Certifying the spin gap of an acyclic C₁₀H₁₂ non-Kekulé diradical in the Hubbard model

The molecule is C₁₀H₁₂, with the SMILES [CH2]C=C(C=CC=C)C([CH2])=C. Its 10 carbons, numbered in that order, have one π orbital each, and the nine bonds are 1–2–…–7, 8–9, 3–8 and 8–10. The Hamiltonian is H = −t Σ hᵢⱼ + U Σ nᵢ↑nᵢ↓, where hᵢⱼ = Σσ (c†ᵢσ cⱼσ + h.c.) hops along a bond. Here t = 1 and U = 2, so energies are in units of t.

For 10 π electrons in this finite lattice model, E(S) is the lowest energy with total spin S. Which spin lies lowest, and by how much?

Bounds are rounded outwards (lower ones down, upper ones up). Gaps and ratios come from the rounded numbers.

The Hückel levels are ±2.1268, ±1.5764, ±1.1971, ±0.7475 and 0 (twice), so 10 free electrons leave an open shell, with two in the two orbitals at 0. That level is spanned by |1⟩ − |3⟩ + |5⟩ − |7⟩ + |9⟩ and |1⟩ − |3⟩ + |5⟩ − |7⟩ + |10⟩. Atoms 1, 3, 5, 7, 9 and 10 form one sublattice, against four in the other, so Lieb's theorem gives S = 1, but not the size of the gap. The table has the first four of the six possible spins.

S | multiplets | free electrons | E(S) ≤ (Lanczos vector)
0 | 19,404 | −11.30 | −7.366
1 | 29,700 | −11.30 | −7.487
2 | 12,375 | −9.80 | −6.469
3 | 1,925 | −7.41 | −4.912

The trial states suggest Δ = E(0) − E(1) ≈ 0.121, but a positive lower bound on Δ needs a lower bound on E(0) above −7.487. We minimize ⟨H⟩ over moments for which ⟨A†B⟩ is a positive semidefinite matrix, and verify the dual solution in interval arithmetic. The sector enters as ⟨A†Z⟩ = 0 for Z = Σnᵢ − 10 and the total Sᶻ − S and S⁺, which annihilate a multiplet's top state. Moments are averaged over particle–hole conjugation and the symmetry (9↔10). Rung 0 draws A and B from 1, cᵢσ, nᵢ, nᵢ↑nᵢ↓, cᵢ↑cᵢ↓ and the spins Sᵢ, and each later rung adds a family, all together with adjoints, spin-rotated images and i ↔ j.

rung | added | moments | seconds | E(0) ≥ | E(1) ≥ | Δ ≥ | Δ ≤
0 | – | 177 and 313 | 0.3 | −11.296 | −11.296 | −3.809 | 3.930
1 | nᵢ↓cᵢ↑ on the 10 atoms | 230 and 423 | 0.4 | −8.071 | −7.803 | −0.584 | 0.437
2 | Sᶻᵢcⱼ↑ + S⁻ᵢcⱼ↓ on the 9 bonds | 393 and 775 | 1.1 | −7.700 | −7.610 | −0.213 | 0.244
3 | Sᶻᵢcₖ↑ + S⁻ᵢcₖ↓ on the 10 pairs i, k two bonds apart | 682 and 1385 | 3.2 | −7.592 | −7.565 | −0.105 | 0.199
4 | c†ᵢσ cⱼσ′ and cᵢσ cⱼσ′ on the 9 bonds | 860 and 1794 | 6.2 | −7.585 | −7.560 | −0.098 | 0.194
5 | c†ⱼ↓cᵢ↑cᵢ↓ on the 9 bonds | 1167 and 2449 | 13 | −7.568 | −7.544 | −0.081 | 0.178
6 | nᵢcⱼ↑ on the 9 bonds | 1554 and 3264 | 28 | −7.536 | −7.523 | −0.049 | 0.157

No rung proves Δ > 0: the last leaves 0.170 between the bounds on E(0), which is 1.4 times the expected gap. The differences of each rung's two lower bounds, −0.268, −0.090, −0.027, −0.025, −0.024 and −0.013 from rung 1 on, are only estimates, and rungs 1, 2, 3, 4, 5 and 6 have the sign opposite to the trial states'.

Fixing Sᶻ = 0 alone could never prove this order, since the triplet has such a component too. At rung 4 the bound with no condition on the spin is −7.616, against −7.585 for S = 0.

Some uncertified moments at rung 6, beside the symmetry-averaged trial states', are:

moment | S = 0, optimum | S = 0, trial | S = 1, optimum | S = 1, trial
⟨Sᶻ₁⟩ | 0.000 | 0.000 | 0.148 | 0.153
⟨Sᶻ₂⟩ | 0.000 | 0.000 | −0.048 | −0.056
⟨Sᶻ₃⟩ | 0.000 | 0.000 | 0.146 | 0.158
⟨Sᶻ₄⟩ | 0.000 | 0.000 | −0.057 | −0.069
⟨Sᶻ₅⟩ | 0.000 | 0.000 | 0.141 | 0.150
⟨Sᶻ₆⟩ | 0.000 | 0.000 | −0.044 | −0.051
⟨Sᶻ₇⟩ | 0.000 | 0.000 | 0.149 | 0.146
⟨Sᶻ₈⟩ | 0.000 | 0.000 | −0.078 | −0.083
⟨h₁₂⟩ | 1.496 | 1.495 | 1.528 | 1.544
⟨h₂₃⟩ | 0.960 | 0.977 | 0.934 | 0.924
⟨h₃₄⟩ | 1.161 | 1.242 | 1.095 | 1.092
⟨h₃₈⟩ | 0.808 | 0.571 | 0.816 | 0.806
⟨h₄₅⟩ | 1.220 | 1.144 | 1.283 | 1.298
⟨h₅₆⟩ | 1.055 | 1.065 | 1.000 | 0.978
⟨h₆₇⟩ | 1.449 | 1.446 | 1.497 | 1.527
⟨h₈₉⟩ | 1.163 | 1.250 | 1.167 | 1.172
electrons per orbital at −1.1971 | 1.909 | 1.908 | 1.909 | 1.911
electrons per orbital at −0.7475 | 1.868 | 1.865 | 1.857 | 1.874
electrons per orbital at 0.0000 | 1.000 | 1.000 | 1.000 | 1.000
electrons per orbital at 0.7475 | 0.132 | 0.135 | 0.143 | 0.126

For other values of U the first rungs give these lower bounds on Δ.

U | E(1) ≤ | E(0) ≤ | difference | rung 1 | rung 2 | rung 3 | rung 4 | rung 5
1 | −9.194 | −9.112 | 0.082 | −0.304 | −0.103 | −0.043 | −0.037 | −0.026
4 | −5.137 | −5.009 | 0.128 | −0.914 | −0.330 | −0.162 | −0.156 | −0.142
8 | −2.946 | −2.859 | 0.087 | −0.919 | −0.292 | −0.116 | −0.113 | −0.105
16 | −1.536 | −1.488 | 0.048 | −0.613 | −0.167 | −0.047 | −0.046 | −0.043